Sums of squares for the gap of a 4-state chain with a matrix-product ground state

On an infinite chain with the states |0⟩, |1⟩, |2⟩, |3⟩, Ω has amplitudes ⋯A(s₁)A(s₂)⋯, where
A(0) = [[1,0], [1,0]]
A(1) = [[1,−1], [−1,−1]]
A(2) = [[1,1], [0,1]]
A(3) = [[1,−1], [1,0]]
In H = Σhᵢ, each h projects 2 adjacent sites on the kernel of their density matrix in Ω. Bound the bulk gap Δ.

All bounds are rounded outwards (lower ones down, upper ones up). The percentage width comes from the printed bounds, as does the percentage after “at least”, which is rounded down.

The entries of A(s₁)A(s₂) give the 2-site states that occur in Ω:
(1,1): |00⟩ + |01⟩ + |02⟩ + |03⟩ + 2|11⟩ + |12⟩ + 2|20⟩ + |22⟩ + 2|23⟩ + 2|31⟩ + |32⟩
(1,2): −|01⟩ + |02⟩ − |03⟩ − |13⟩ − 2|21⟩ + 2|22⟩ − |23⟩ − |33⟩
(2,1): |00⟩ + |01⟩ + |02⟩ + |03⟩ − 2|10⟩ − |12⟩ − 2|13⟩ + |20⟩ − |21⟩ + |23⟩ + |30⟩ + |31⟩ + |32⟩ + |33⟩
(2,2): −|01⟩ + |02⟩ − |03⟩ + 2|11⟩ − 2|12⟩ + |13⟩ − |21⟩ + |22⟩ − |31⟩ + |32⟩ − |33⟩
They span 4 of 16 dimensions. Products of length 1 span all 2×2 matrices and 2 sites have exactly 4 zero-energy states. So on any longer stretch those differ only by their end indices, and Ω is the infinite chain's only one. The range of h is the orthogonal complement, spanned by these vectors:
|01⟩ − |03⟩
|00⟩ + |02⟩ − |11⟩ + |13⟩
|00⟩ + |03⟩ − |20⟩ − |33⟩
|00⟩ + |20⟩ − |31⟩ − |32⟩
|01⟩ − |23⟩ − |30⟩ + |32⟩
|02⟩ + |03⟩ − |20⟩ − |30⟩
|10⟩ − |13⟩ + |23⟩ − |31⟩
|11⟩ − |13⟩ + |21⟩ − |23⟩
|00⟩ + |02⟩ + |10⟩ − |20⟩ + |33⟩
|02⟩ + |03⟩ + |10⟩ − |20⟩ + |30⟩
|02⟩ − |20⟩ + |21⟩ + |22⟩ + |33⟩
|01⟩ − |10⟩ + |11⟩ + |12⟩ − |23⟩ − |31⟩

The transfer map E(X) = ΣA(s)XA(s)ᵀ is [[4,−1,−1,3], [1,0,0,2], [1,0,0,2], [3,1,1,2]] on X₁₁,X₁₂,X₂₁,X₂₂. From x(x − 6)(x² − 3) = 0 its top eigenvalue is λ = 6, with left eigenvector L = [[20,−1], [−1,14]] and right R = [[2,1], [1,2]]. The next in modulus is 1.732, so the correlation length is 0.805.

One site has density matrix [[64,−20,70,45], [−20,124,−35,−3], [70,−35,142,12], [45,−3,12,66]]/396. A single mode Σₓe^(ikx)(Oₓ − ⟨O⟩)Ω is orthogonal to Ω, so Δ is at most its energy f/S, where f and S are the Fourier sums over all x of ⟨O₀†HOₓ⟩ and of the connected Cₓ = ⟨O₀†Oₓ⟩. Cₓ and S come from unrounded values. The 9 best distinct bounds from the |s⟩⟨t|, with k the best multiple of π/2 or π/3 for each O:
O | ⟨O⟩ | C₀, C₁, C₂ | f | k | S | Δ ≤
|1⟩⟨0| | −5/99 | 0.159, −0.0135, 0.00741 | 0.1407 − 0.04866 cos k | 0 | 0.1507 | 0.611
|1⟩⟨2| | −35/396 | 0.351, 0.0254, 0.0239 | 0.343 − 0.0237 cos k | 0 | 0.463 | 0.690
|1⟩⟨3| | −1/132 | 0.167, −0.0325, 50/3267 | 0.1887 − 0.03738 cos k | π | 0.2704 | 0.837
|2⟩⟨0| | 35/198 | 0.130, 0.0331, −0.00536 | 0.170 + 0.0831 cos k | 2π/3 | 0.106 | 1.22
|2⟩⟨1| | −35/396 | 0.305, 0.0254, 0.0239 | 0.414 + 0.0125 cos k | 0 | 0.418 | 1.03
|2⟩⟨3| | 1/33 | 361/2178, 0.0399, −0.00323 | 0.2199 + 0.08885 cos k | π/3 | 0.2097 | 1.27
|3⟩⟨0| | 5/44 | 0.149, −0.00744, −0.00386 | 400/1771 − 0.0386 cos k | π/3 | 0.147 | 1.41
|3⟩⟨1| | −1/132 | 0.313, −0.0325, 50/3267 | 0.4875 − 0.03370 cos k | π | 0.4169 | 1.26
|3⟩⟨2| | 1/33 | 779/2178, 0.0399, −0.00323 | 0.492 + (185/2898) cos k | 0 | 0.430 | 1.30
Optimizing a plane wave of one tensor B that replaces the A's on 1, 2, 3, 4 sites (12, 48, 192, 768 parameters, 3 s) gives Δ ≤ 0.4378, 0.4357, 0.4357, 0.4357 at k = 0.

A short certificate, checked exactly, is M = {h₁,h₂} + 0.4h₁ + 0.37h₂ ≥ 0, with h² = h. The anticommutators have total weight 1 at distance 1, as in H², and farther terms commute and have products ≥ 0. So the translates of M add up to at most H² − 0.23H, and Δ ≥ 0.23.

Lower bounds. Let εₘ be the least nonzero level of m consecutive terms with open ends. Terms more than 1 apart commute, so their products are ≥ 0, and ‖h‖ ≤ 1. Squaring the block and adding its translates, as Knabe did, then gives Δ ≥ (mεₘ − 1)/(m − 1). Gosset and Mozgunov's weights j(m + 1 − j) on the terms give (25/18)(ε₃ − 3/10) at m = 3. More flexibly, a semidefinite program makes Σᵢⱼhᵢhⱼ/(m − |i − j|) − γΣhᵢ/m + Y⊗1 − 1⊗Y ≥ 0 on the block, where Y acts on the excited states of m − 1 terms, within each class of strings that they connect. Over all translates Y cancels and only distant products are missing, so H² ≥ γH and Δ ≥ γ.
m | largest matrix | εₘ ≥ | Knabe | Gosset–Mozgunov | unknowns in Y | γ | seconds
2 | 64 | 0.6194 | 0.2388 | 0.2388 | 78 | 0.330 | 0.05
3 | 256 | 0.5506 | 0.3259 | 0.348 | 1830 | 0.4312 | 4

What mattered at m = 3. Each version of that inequality is limited by a worst block state (uncertified), whose products at distance 0, 1, … add up to about the best γ, in units of its energy. With Y = 0 it has 22, 50, 28% of its energy on successive terms, whereas Y forces equal shares.
version | products by distance | γ
Y = 0 | 1.000, −0.674, 0.006 | 0.332
no products beyond distance 1 | 1.000, −0.656 | 0.343
full | 1.000, −0.576, 0.007 | 0.4312

So 0.4312 ≤ Δ ≤ 0.4357, a width of 1.0% of the upper bound. The level ε₃ exceeds Δ by at least 26%. A ring of 7 sites has gap 0.4356 (uncertified).